Twelve impenetrable particles of unequal masses

Point particles of masses 4, 3, 3, 4, 4, 4, 3, 4, 3, 3, 4 and 4 keep that order in a hard box of length 1. H = −Σ(1/mᵢ)∂ᵢ², and ψ vanishes at every contact, so this is a billiard in a 12-simplex. Bound its ground energy E, in units of π².

Bounds are rounded outwards (lower ones down, upper ones up). Percentages come from the printed bounds.

Equal masses m are free fermions with E = 650/m, and adding mass lowers E, so 325/2 ≤ E ≤ 650/3.

Let s₀, …, s₁₂ be the gaps. Their product φ is positive, and its local energy Hφ/φ, whose minimum is a lower bound (Barta), is 1/(2s₀s₁) + 2/(3s₁s₂) + 2/(3s₂s₃) + 1/(2s₃s₄) + 1/(2s₄s₅) + 1/(2s₅s₆) + 2/(3s₆s₇) + 1/(2s₇s₈) + 2/(3s₈s₉) + 2/(3s₉s₁₀) + 1/(2s₁₀s₁₁) + 1/(2s₁₁s₁₂). Apply AM–GM with the weights (8, 6, 7, 6, 6, 6, 7, 6, 7, 7, 5, 8)/79. The resulting monomial is least at s = (8, 14, 13, 13, 12, 12, 13, 13, 13, 14, 12, 13, 8)/158, so π²E ≥ 8×79³/(8¹⁶·12³⁶·13⁷⁸·14²⁸·18⁶·20⁵·21²⁸·24²⁴·32¹⁶)^(1/79), or E ≥ 112.3.

Dropping the kinetic energy of every (k + 1)-th particle turns it into a wall that may stand anywhere. A block between walls costs e/length², and by Hölder the blocks together cost at least (Σ∛e)³. Unequal blocks are triangles and tetrahedra, certified by finite elements. Their e and all cube roots are rounded down.

k | frozen particles | blocks' masses and e | cost
1 | 1, 3, 5, 7, 9, 11 | (3) 1/3; (4) 1/4; (4) 1/4; (4) 1/4; (3) 1/3; (4) 1/4 | (0.693 + 0.629 + 0.629 + 0.629 + 0.693 + 0.629)³ ≥ 59.41
1 | 2, 4, 6, 8, 10, 12 | (4) 1/4; (3) 1/3; (4) 1/4; (3) 1/3; (3) 1/3; (4) 1/4 | (0.629 + 0.693 + 0.629 + 0.693 + 0.693 + 0.629)³ ≥ 62.38
2 | 1, 4, 7, 10 | (3, 3) 5/3; (4, 4) 5/4; (4, 3) 1.450; (4, 4) 5/4 | (1.185 + 1.077 + 1.131 + 1.077)³ ≥ 89.31
2 | 2, 5, 8, 11 | (4) 1/4; (3, 4) 1.450; (4, 3) 1.450; (3, 3) 5/3; (4) 1/4 | (0.629 + 1.131 + 1.131 + 1.185 + 0.629)³ ≥ 104.1
2 | 3, 6, 9, 12 | (4, 3) 1.450; (4, 4) 5/4; (3, 4) 1.450; (3, 4) 1.450 | (1.131 + 1.077 + 1.131 + 1.131)³ ≥ 89.31
3 | 1, 5, 9 | (3, 3, 4) 4.237; (4, 3, 4) 3.835; (3, 4, 4) 3.888 | (1.618 + 1.565 + 1.572)³ ≥ 107.5
3 | 2, 6, 10 | (4) 1/4; (3, 4, 4) 3.888; (3, 4, 3) 4.304; (4, 4) 5/4 | (0.629 + 1.572 + 1.626 + 1.077)³ ≥ 117.9
3 | 3, 7, 11 | (4, 3) 1.450; (4, 4, 4) 7/2; (4, 3, 3) 4.237; (4) 1/4 | (1.131 + 1.518 + 1.618 + 0.629)³ ≥ 117.3
3 | 4, 8, 12 | (4, 3, 3) 4.237; (4, 4, 3) 3.888; (3, 3, 4) 4.237 | (1.618 + 1.572 + 1.618)³ ≥ 111.1

Each particle moves in k of its k + 1 rows, so E ≥ 59.41 + 62.38 ≥ 121.7, E ≥ (89.31 + 104.1 + 89.31)/2 ≥ 141.3 and E ≥ (107.5 + 117.9 + 117.3 + 111.1)/3 ≥ 151.2. From above, try Πsᵃ, with a power a for each gap.

gap | adjacent Σ1/m | a | Σ(1/m)/(2a − 1) | mean s
s₀ | 1/4 | 5/4 | 1/6 | 3.5/51 = 0.069
s₁ | 1/4 + 1/3 = 7/12 | 3/2 | 7/24 | 4/51 = 0.078
s₂ | 1/3 + 1/3 = 2/3 | 3/2 | 1/3 | 4/51 = 0.078
s₃ | 1/3 + 1/4 = 7/12 | 3/2 | 7/24 | 4/51 = 0.078
s₄ | 1/4 + 1/4 = 1/2 | 3/2 | 1/4 | 4/51 = 0.078
s₅ | 1/4 + 1/4 = 1/2 | 3/2 | 1/4 | 4/51 = 0.078
s₆ | 1/4 + 1/3 = 7/12 | 3/2 | 7/24 | 4/51 = 0.078
s₇ | 1/3 + 1/4 = 7/12 | 3/2 | 7/24 | 4/51 = 0.078
s₈ | 1/4 + 1/3 = 7/12 | 3/2 | 7/24 | 4/51 = 0.078
s₉ | 1/3 + 1/3 = 2/3 | 3/2 | 1/3 | 4/51 = 0.078
s₁₀ | 1/3 + 1/4 = 7/12 | 3/2 | 7/24 | 4/51 = 0.078
s₁₁ | 1/4 + 1/4 = 1/2 | 3/2 | 1/4 | 4/51 = 0.078
s₁₂ | 1/4 | 5/4 | 1/6 | 3.5/51 = 0.069

With Σ(2a + 1) = 51 and the fourth column's sum, Dirichlet's integral gives π²E ≤ 50×49×(7/2)/4. A polynomial factor improves on it:

degree | terms | E ≤ | excess over 162.5 | time
0 | 1 | 217.3 | 34% | 10 ms
1 | 13 | 214.7 | 32% | 10 ms
2 | 91 | 200.7 | 24% | 30 ms
3 | 455 | 196.7 | 21% | 0.6 s

So 162.5 ≤ E ≤ 196.7, where the lower bound is the equal-mass one, which no later step beats. The last trial state has the mean gaps (0.061, 0.080, 0.083, 0.080, 0.077, 0.077, 0.080, 0.080, 0.081, 0.084, 0.080, 0.076, 0.061).